Low levels of the attractive Hellmann potential in two dimensions, bounded by tangent power laws

In the continuum in two dimensions, H = −½∇² + V(r) in atomic units, with V(r) = −(1 + 4e^(−0.2r))/r. A level (n,ℓ) has n radial nodes and angular momentum ℓ. Bound (0,0), (0,1), (1,0), (0,2), (1,1), (0,3), (1,2), (0,4) and (3,0), with errors relative to each level's binding energy.

Bounds are rounded outwards (lower ones down, upper ones up). Errors and gaps come from the printed numbers.

Here V′ = 1/r² + 0.8(5 + r)e^(−0.2r)/r² is positive, and V″ = −2/r³ − 0.16(50 + 10r + r²)e^(−0.2r)/r³. If V is a convex function of h(r), each tangent c + a h lies below V and bounds every level from below, by min–max. Concavity gives upper bounds. Any contact radius t is valid. The tables round the best t, and give the tangent's a and c, the level in the potential a h, and the bound that results. Errors are measured from the middle of the node count's intervals, in the last table.

For h = −1/r, rV″ + 2V′ = −0.16e^(−0.2r) is negative, so V is concave in h. Then a = 1 + (4 + 0.8t)e^(−0.2t) and c = 0.8e^(−0.2t). The Coulomb levels give E ≤ c − 0.5a²/N², with N = n + ℓ + 0.5. This is best where t³V′ = t + 0.8t(5 + t)e^(−0.2t) equals N².
level | N | t | a | c | level of a h | upper | error
(0,0) | 0.5 | 0.05 | 4.9998013 | 0.79204 | −49.99603 | −49.2039 | 0.0082%
(0,1) | 1.5 | 0.45 | 4.98474 | 0.7311 | −5.5217 | −4.790 | 0.24%
(1,0) | 1.5 | 0.45 | 4.98474 | 0.7311 | −5.5217 | −4.790 | 0.39%
(0,2) | 2.5 | 1.28 | 4.8893 | 0.6193 | −1.9124 | −1.293 | 1.2%
(1,1) | 2.5 | 1.28 | 4.8893 | 0.6193 | −1.9124 | −1.293 | 2.6%
(0,3) | 3.5 | 2.7 | 4.5897 | 0.4662 | −0.8598 | −0.393 | 4.5%
(1,2) | 3.5 | 2.7 | 4.5897 | 0.4662 | −0.8598 | −0.393 | 10%
(0,4) | 4.5 | 5.2 | 3.884 | 0.2828 | −0.3725 | −0.089 | 17%
(3,0) | 3.5 | 2.7 | 4.5897 | 0.4662 | −0.8598 | −0.393 | 14%

From below, V ≥ −5/r gives E ≥ −12.5/N²: −50.00 for (0,0), −5.56 for (0,1), −5.56 for (1,0), −2.00 for (0,2), −2.00 for (1,1), −1.021 for (0,3), −1.021 for (1,2), −0.618 for (0,4) and −1.021 for (3,0).

A validated node count gives the true levels. They are shown with the gap between the best bounds above, the uncertified mean radius, and the local power 1 + rV″/V′ there:
level | E between | envelope gap | ⟨r⟩ | power
(0,0) | −49.20793 and −49.20792 | 1.6% | 0.100 | −1.00
(0,1) | −4.8014 and −4.8013 | 16% | 0.603 | −1.01
(1,0) | −4.8087 and −4.8086 | 16% | 0.703 | −1.01
(0,2) | −1.3087 and −1.3086 | 54% | 1.54 | −1.06
(1,1) | −1.3276 and −1.3275 | 53% | 1.85 | −1.08
(0,3) | −0.4115 and −0.4114 | 153% | 3.10 | −1.18
(1,2) | −0.4369 and −0.4368 | 144% | 3.63 | −1.24
(0,4) | −0.1071 and −0.1070 | 494% | 6.00 | −1.48
(3,0) | −0.4566 and −0.4565 | 138% | 4.02 | −1.27

Of the eight steps between these levels in order of energy, the envelopes prove (0,0) < (1,0), (0,1) < (1,1) and (0,2) < (3,0).